A Delsarte–Yudin test of the axes through a cyclic code of length 10 and dimension 3 over GF(5) as a ground state of 1/r⁴ on ℝP³⁹

N = 125 undirected axes in ℝ⁴⁰ act as classical particles. Two at an angle θ have the distance r = sin θ. The energy E sums 1/r⁴ over all 7750 pairs, and E₀ is its minimum. The candidate is the axes through the sequences of length 10 over GF(5) that obey the linear recurrence with characteristic polynomial z³ + 4z² + 4z + 1, with each symbol replaced by a vertex of a regular simplex in ℝ⁴ centred at 0 and the whole vector normalized.

Bounds are rounded outwards (lower ones down, upper ones up). Unlike other decimals, differences from a bound (also as percentages) use its printed value.

Words that differ in w places have the inner product 1 − (1/8)w. The code is linear, and listing it gives each word's partners as 8 at w = 5, 100 at w = 8, 16 at w = 10. For axes these inner products are squared.

With t = cos²θ, a pair has f(t) = 1/(1 − t)². The zonal polynomials of ℝP³⁹ are P₁ = (40t − 1)/39, P₂ = (616t² − 84t + 1)/533, P₃ = (32384t³ − 10120t² + 660t − 5)/22919, P₄ = (382720t⁴ − 206080t³ + 30912t² − 1288t + 7)/206271, … Decimals are calculated from unrounded values, and then rounded.
t | partners n | f | P₁ | P₂ | P₃ | P₄
0 | 100 | 1 | −1/39 | 1/533 | −5/22919 | 7/206271
1/16 | 16 | 256/225 | 1/26 | −59/17056 | 37/183352 | 79/5867264
9/64 | 8 | 4096/3025 | 37/312 | 701/272896 | −0.00097113 | 6.6659×10⁻⁵
So E/N = ½ Σ n f = 1756514/27225. The candidate's structure factors S_k = 1 + Σ n P_k are S₁ = 0, S₂ = 3025/2624, S₃ = 0.97364, S₄ = 1.0041, so it's a 1-design. Any configuration's S_k are sums of squares, and for h = Σ c_k P_k,
2E/N = 125c₀ − h(1) + Σ n (f − h) + Σ_(k≥1) c_k S_k.
A bound needs h ≤ f and c₁, c₂, … ≥ 0.

Interpolating f at its own 0, 1/16, 1/16, 9/64, 9/64 gives Newton coefficients 1, 496/225, 12032/3375, 5.68901, 8.41265, and h = 1.05636 + 2.46306 P₁ + 4.19673 P₂ + 5.65069 P₃ + 4.53409 P₄. It proves E₀/N ≥ 57.072, and misses the candidate by (c₂S₂ + c₃S₃ + c₄S₄)/2 ≈ 7.45.

With S₁ = 0 the 124 partners have the mean t = 17/992, so Jensen's inequality suggests a tangent nearby. At t = 1/50, f = 2500/2401 and f′ = 250000/117649, so the tangent is h = 123750/117649 + (243750/117649) P₁. The slack f − h = (2500/117649)(t − 1/50)²(149 − 100t)/(1 − t)² is nonnegative on [0, 1). Hence E₀/N ≥ (125c₀ − h(1))/2 = (125 × 123750/117649 − 7500/2401)/2, and
64.179 ≤ E₀/N ≤ 64.519.

These bounds differ by 0.340, which is 35% of the 0.977 saved over random positions. Of the slack, 18.7% comes from t = 0, 14.7% from t = 1/16 and 66.6% from t = 9/64.